Interstitial ordering on the fcc lattice, with a hard core, V₅, V₆ and V₇

The infinite fcc lattice consists of the integer points (x, y, z) with x + y + z even, with metric R² = x² + y² + z². Each site has an occupation n = 0 or 1, and H = Σ V nᵢnⱼ, counting each pair once, with couplings labelled by symmetry class. No two particles may form a pair of class 1, 2, 3 or 4. The particles model guest atoms in the octahedral holes of an fcc host, ignoring any lower symmetry of the host.

class | R² | example | pairs per site
1 | 2 | (0,0,0) to (1,1,0) | 6
2 | 4 | (0,0,0) to (2,0,0) | 3
3 | 6 | (0,0,0) to (2,1,1) | 12
4 | 8 | (0,0,0) to (2,2,0) | 6
5 | 10 | (0,0,0) to (3,1,0) | 12
6 | 12 | (0,0,0) to (2,2,2) | 4
7 | 14 | (0,0,0) to (3,2,1) | 24

Bound the least energy per site E₀ at each filling θ from 0 to close packing, for (V₅, V₆, V₇) = (20, −19, −7), (−3, 1, −3), (6, 1, 1), (8, 5, 4) and (3, 2, 1).

With spatial averages θ = ⟨n⟩ and P = ⟨nᵢnⱼ⟩, the energy per site is E = 12V₅P₅ + 4V₆P₆ + 24V₇P₇. An inequality that holds in every state of a small cluster can be averaged over all the cluster's symmetry images. That makes it a linear constraint on these moments in any configuration, periodic or not. Below, a, b, c, … are the values on a cluster's sites, in order, and brackets give the classes of their pairs. Coexisting domains of two structures attain the chord between their points (θ, E). Kanamori's method proves a chord to be E₀ by writing E minus the chord as a sum of nonnegative terms.

For (20, −19, −7), E = 240P₅ − 76P₆ − 168P₇. A search of periodic cells suggests these structures, with moments (θ, P₅, P₆, P₇):
I: the empty lattice; (0, 0, 0, 0); E = 0
II: particles only at (0,0,0), with periods (2,2,2), (2,−2,2), (−2,2,2) (16-site cell); (1/16, 0, 1/16, 0); E = −19/4
III: particles only where 4x − y + 3z ≡ 0 mod 13 (13-site cell); (1/13, 1/52, 1/52, 1/104); E = 20/13

On the 9-site cluster a (−1,−1,−2), b (2,1,−1), c (1,2,−1), d (2,0,0), e (1,1,0), f (0,2,0), g (1,0,1), k (0,1,1), l (3,3,2), add these lines, whose means follow the arrows:
  a + l → 2θ
  −(ae + el) → −2P₆
  −(ab + ac + ad + af + ag + ak + bl + cl + dl + fl + gl + kl) → −12P₇
Over 32 allowed states the least sum is 0, so L₁ = θ − P₆ − 6P₇ ≥ 0.
Chord I–II is exact, as E + 76θ = 76L₁ + 240P₅ + 288P₇ ≥ 0.
On the 12-site cluster a (−2,0,0), b (0,0,0), c (1,1,0), d (−2,2,0), e (0,2,0), f (1,0,1), g (1,2,1), k (−2,0,2), l (0,0,2), m (1,1,2), o (−2,2,2), p (0,2,2) [46 pairs excluded; ac, af, cd, dg, fk, go, km, mo in class 5; ap, bo, dl, ek in 6; ag, am, ck, co, df, dm, fo, gk in 7], the integer N = b+c+e+f+g+l+m+p−a−d−k−o has ⟨N⟩ = 4θ and ⟨N²⟩ = 12θ − 16P₅ − 8P₆ − 16P₇, so N(N−1) ≥ 0 gives L₂ = θ − 2P₅ − P₆ − 2P₇ ≥ 0.
On a (0,−1,−1), b (−1,0,−1), c (1,0,−1), d (0,1,−1), e (−1,−1,0), f (1,−1,0), g (0,0,0), k (2,0,0), l (−1,1,0), m (1,1,0), o (0,2,0), p (0,−1,1), r (−1,0,1), s (1,0,1), t (0,1,1), u (0,0,2) [108 pairs excluded; ao, au, bk, bu, cu, du, ek, eo, fo, kl, kr, op in 5], N = a+b+c+d+e+f+g+k+l+m+o+p+r+s+t+u has ⟨N⟩ = 16θ and ⟨N²⟩ = 16θ + 24P₅, so (N−1)(N−2) ≥ 0 gives L₃ = 1 − 16θ + 12P₅ ≥ 0.
Chord II–III is exact, as E − (436θ − 32) = 4L₁ + 72L₂ + 32L₃ ≥ 0.
On a (1,0,−1), b (0,0,0), c (2,0,0), d (1,3,0), e (1,0,1) [ab, ac, ae, bc, be, ce excluded; ad, bd, cd, de in 5], N = a+b+c−d+e has ⟨N⟩ = 3θ and ⟨N²⟩ = 5θ − 8P₅, so N(N−1) ≥ 0 gives L₄ = θ − 4P₅ ≥ 0.
Also 1/13 − θ = (1/13)L₃ + (3/13)L₄, so III is close-packed.

So at chemical potential μ the ground state has θ = 1/16 for −76 < μ < 436. A linear program at fixed θ also bounds E₀, starting from the range that the one-site moment leaves each term alone (Fréchet's inequalities). The table gives its bound at the θ of II and III as larger clusters are admitted, and the worst gap there, relative to |E| = 19/4 of II.

θ | 1/16 | 1/13 | gap
each term alone (Fréchet) | −61/4 | −244/13 | 428%
plus L on ≤ 5 sites | −61/4 | −244/13 | 428%
plus L on ≤ 9 sites | −19/4 | −76/13 | 155%
plus L on ≤ 12 sites | −19/4 | −76/13 | 155%
plus L on ≤ 16 sites | −19/4 | 20/13 | 0

For (−3, 1, −3), E = −36P₅ + 4P₆ − 72P₇. The candidates are:
I: θ = 0, E = 0
IV: particles only at (0,0,0), with periods (3,−1,0), (1,0,3), (0,3,−1) (14-site cell); (1/14, 1/56, 0, 1/112); E = −9/7
III: θ = 1/13, E = −17/13

On a (2,0,0), b (1,1,0), c (0,2,0), d (3,3,0), e (1,0,1), f (0,1,1), g (2,0,2), k (1,1,2), l (0,2,2), m (3,3,2), add:
  d + m → 2θ
  −(ad + cd + gm + lm) → −4P₅
  al + cg − (bm + dk) → 0, in class 6
  −(am + cm + de + df + dg + dl + em + fm) → −8P₇
Over 31 allowed states the least sum is 0, so L₅ = θ − 2P₅ − 4P₇ ≥ 0.
Chord I–IV is exact, as E + 18θ = 18L₅ + 4P₆ ≥ 0.
On a (0,0,0), b (2,0,0), c (1,1,0), d (0,2,0), e (2,2,0), f (1,0,1), g (0,1,1), k (2,1,1), l (1,2,1), m (0,0,2), o (2,0,2), p (1,1,2), r (0,2,2), s (2,2,2) [87 pairs excluded; as, br, do, em in 6], N = a+b+c+d+e+f+g+k+l+m+o+p+r+s has ⟨N⟩ = 14θ and ⟨N²⟩ = 14θ + 8P₆, so (N−1)(N−2) ≥ 0 gives L₆ = 1 − 14θ + 4P₆ ≥ 0.
Chord IV–III is exact, as E − (−4θ − 1) = 18L₅ + L₆ ≥ 0.
So θ = 1/14 for −18 < μ < −4. At θ = 1/13 the linear program's bound, with Fréchet's inequalities always kept, drops from −17/13 to −18/13 without L₆. No other single L matters there.

For (6, 1, 1), E = 72P₅ + 4P₆ + 24P₇. The candidates are:
I: θ = 0, E = 0
V: particles only at (0,0,0), with periods (3,3,0), (3,0,3), (0,3,3) (27-site cell); (1/27, 0, 0, 0); E = 0
II: θ = 1/16, E = 1/4
III: θ = 1/13, E = 22/13

Chord I–V is exact, as E = 72P₅ + 4P₆ + 24P₇ ≥ 0.
On a (1,0,−1), b (0,1,−1), c (2,1,−1), d (1,2,−1), e (1,−1,0), f (0,0,0), g (2,0,0), k (−1,1,0), l (1,1,0), m (0,2,0), o (2,2,0), p (0,−1,1), r (2,−1,1), s (−1,0,1), t (1,0,1), u (0,1,1), v (2,1,1), w (−1,2,1), β (1,2,1), γ (1,−1,2), ζ (0,0,2), η (2,0,2), κ (−1,1,2), ξ (1,1,2), π (0,2,2), ρ (2,2,2), add:
  −3(c + d + r + w + γ + κ) − 6(a + b + e + f + g + k + l + m + o + p + s + t + u + v + β + ζ + η + ξ + π + ρ) → −138θ
  6(aζ + aη + aξ + bζ + bξ + bπ + em + eo + eβ + gk + gs + ko + kv + mp + pβ + pπ + sv + sη) + 3(aγ + bκ + ck + cη + cξ + cρ + de + dξ + dπ + dρ + or + ow + pw + rs + rβ + rρ + vw + vκ + wρ + βγ + γπ + γρ + ηκ + κρ) → 180P₅
  6(fρ + gπ + mη + oζ) + 3(aw + br + cp + ds + eκ + kγ) → 42P₆
  6(aπ + aρ + bη + bρ + eπ + eρ + kη + kρ + op + os + pρ + sρ) + 3(aκ + bγ + cs + cζ + cπ + dp + dζ + dη + ew + gw + gκ + kr + mr + mγ + oγ + oκ + rπ + wη) + cw + cγ + dr + dκ + rκ + wγ → 132P₇
Over 188 allowed states the least sum is −6, so L₇ = 1 − 23θ + 30P₅ + 7P₆ + 22P₇ ≥ 0.
Chord V–II is not proved: E − ((108/11)θ − 108/253) = (108/253)L₇ + (14976/253)P₅ + (256/253)P₆ + (336/23)P₇ ≥ 0 falls 16/253 short, at moments (1/23, 0, 0, 0) for which no structure was found.
On a (0,1,−1), b (2,1,−1), c (0,0,0), d (2,0,0), e (−1,1,0), f (3,1,0), g (0,2,0), k (2,2,0), l (0,1,1), m (2,1,1), o (1,−1,2), add:
  e + f → 2θ
  −(af + be + cf + de + ek + em + fg + fl) → −8P₅
  −(eo + fo) → −2P₆
  ao + bo + go + ko → 4P₇
Over 32 allowed states the least sum is 0, so L₈ = θ − 4P₅ − P₆ + 2P₇ ≥ 0.
On a (1,0,−1), b (0,1,−1), c (1,−1,0), d (0,0,0), e (2,0,0), f (−1,1,0), g (1,1,0), k (0,2,0), l (2,2,0), m (0,−1,1), o (−1,0,1), p (1,0,1), r (0,1,1), s (2,1,1), t (1,2,1), u (0,0,2), v (2,0,2), w (1,1,2), β (0,2,2) [144 pairs excluded; au, av, aw, bu, bw, bβ, ck, cl, ct, ef, eo, fl, fs, km, mt, mβ, os, ov in 5; eβ, kv, lu in 6; aβ, bv, cβ, fv, lm, lo in 7], N = a+b+c+d+e+f+g+k+l+m+o+p+r+s+t+u+v+w+β has ⟨N⟩ = 19θ and ⟨N²⟩ = 19θ + 36P₅ + 6P₆ + 12P₇, so (N−1)(N−2) ≥ 0 gives L₉ = 1 − 19θ + 18P₅ + 3P₆ + 6P₇ ≥ 0.
Chord II–III is exact, as E − (100θ − 6) = (10/3)L₃ + 4L₈ + (8/3)L₉ ≥ 0.
At θ = 1/13 the linear program's bound drops from 22/13 to 20/13 without L₈. No other single L matters there.

For (8, 5, 4), E = 96P₅ + 20P₆ + 96P₇. The candidates are:
I: θ = 0, E = 0
V: θ = 1/27, E = 0
VI: particles only at (0,0,0), with periods (1,0,3), (−1,3,0), (4,0,0) (18-site cell); (1/18, 1/108, 0, 0); E = 8/9
II: θ = 1/16, E = 5/4
III: θ = 1/13, E = 41/13

Chord I–V is exact, as E = 96P₅ + 20P₆ + 96P₇ ≥ 0.
Chord V–VI is not proved: E − (48θ − 48/23) = (48/23)L₇ + (768/23)P₅ + (124/23)P₆ + (1152/23)P₇ ≥ 0 falls 64/207 short, at moments (1/23, 0, 0, 0) for which no structure was found.
Chord VI–II is not proved: E − (52θ − 52/23) = (52/23)L₇ + (648/23)P₅ + (96/23)P₆ + (1064/23)P₇ ≥ 0 falls 6/23 short.
On a (1,0,−1), b (0,1,−1), c (1,−1,0), d (0,0,0), e (2,0,0), f (−1,1,0), g (1,1,0), k (0,2,0), l (2,2,0), m (0,−1,1), o (−1,0,1), p (1,0,1), r (0,1,1), s (2,1,1), t (1,2,1), u (0,0,2), v (2,0,2), w (1,1,2), β (0,2,2), γ (2,2,2), add:
  −(a + b + c + d + e + f + g + k + l + m + o + p + r + s + t + u + v + w + β + γ) → −20θ
  au + av + aw + bu + bw + bβ + ck + cl + ct + ef + eo + fl + fs + km + mt + mβ + os + ov → 18P₅
  dγ + eβ + kv + lu → 4P₆
  aβ + aγ + bv + bγ + cβ + cγ + fv + fγ + lm + lo + mγ + oγ → 12P₇
Over 55 allowed states the least sum is −1, so L₁₀ = 1 − 20θ + 18P₅ + 4P₆ + 12P₇ ≥ 0.
Chord II–III is exact, as E − (132θ − 7) = (1/5)L₃ + (36/5)L₈ + (34/5)L₁₀ ≥ 0.

For (3, 2, 1), E = 36P₅ + 8P₆ + 24P₇. The candidates are:
I: θ = 0, E = 0
V: θ = 1/27, E = 0
VII: particles only where 4x + 5y + 2z ≡ 0 mod 20 (20-site cell); (1/20, 0, 0, 1/120); E = 1/5
II: θ = 1/16, E = 1/2
III: θ = 1/13, E = 14/13

Chord I–V is exact, as E = 36P₅ + 8P₆ + 24P₇ ≥ 0.
Chord V–VII is not proved: E − ((108/7)θ − 108/161) = (108/161)L₇ + (2556/161)P₅ + (76/23)P₆ + (1488/161)P₇ ≥ 0 falls 16/161 short, at moments (1/23, 0, 0, 0) for which no structure was found.
Chord VII–II is not proved: E − (24θ − 24/23) = (24/23)L₇ + (108/23)P₅ + (16/23)P₆ + (24/23)P₇ ≥ 0 falls 1/23 short.
Chord II–III is exact, as E − (40θ − 2) = 2L₁₀ ≥ 0.

The searches whose results were kept took 4 s.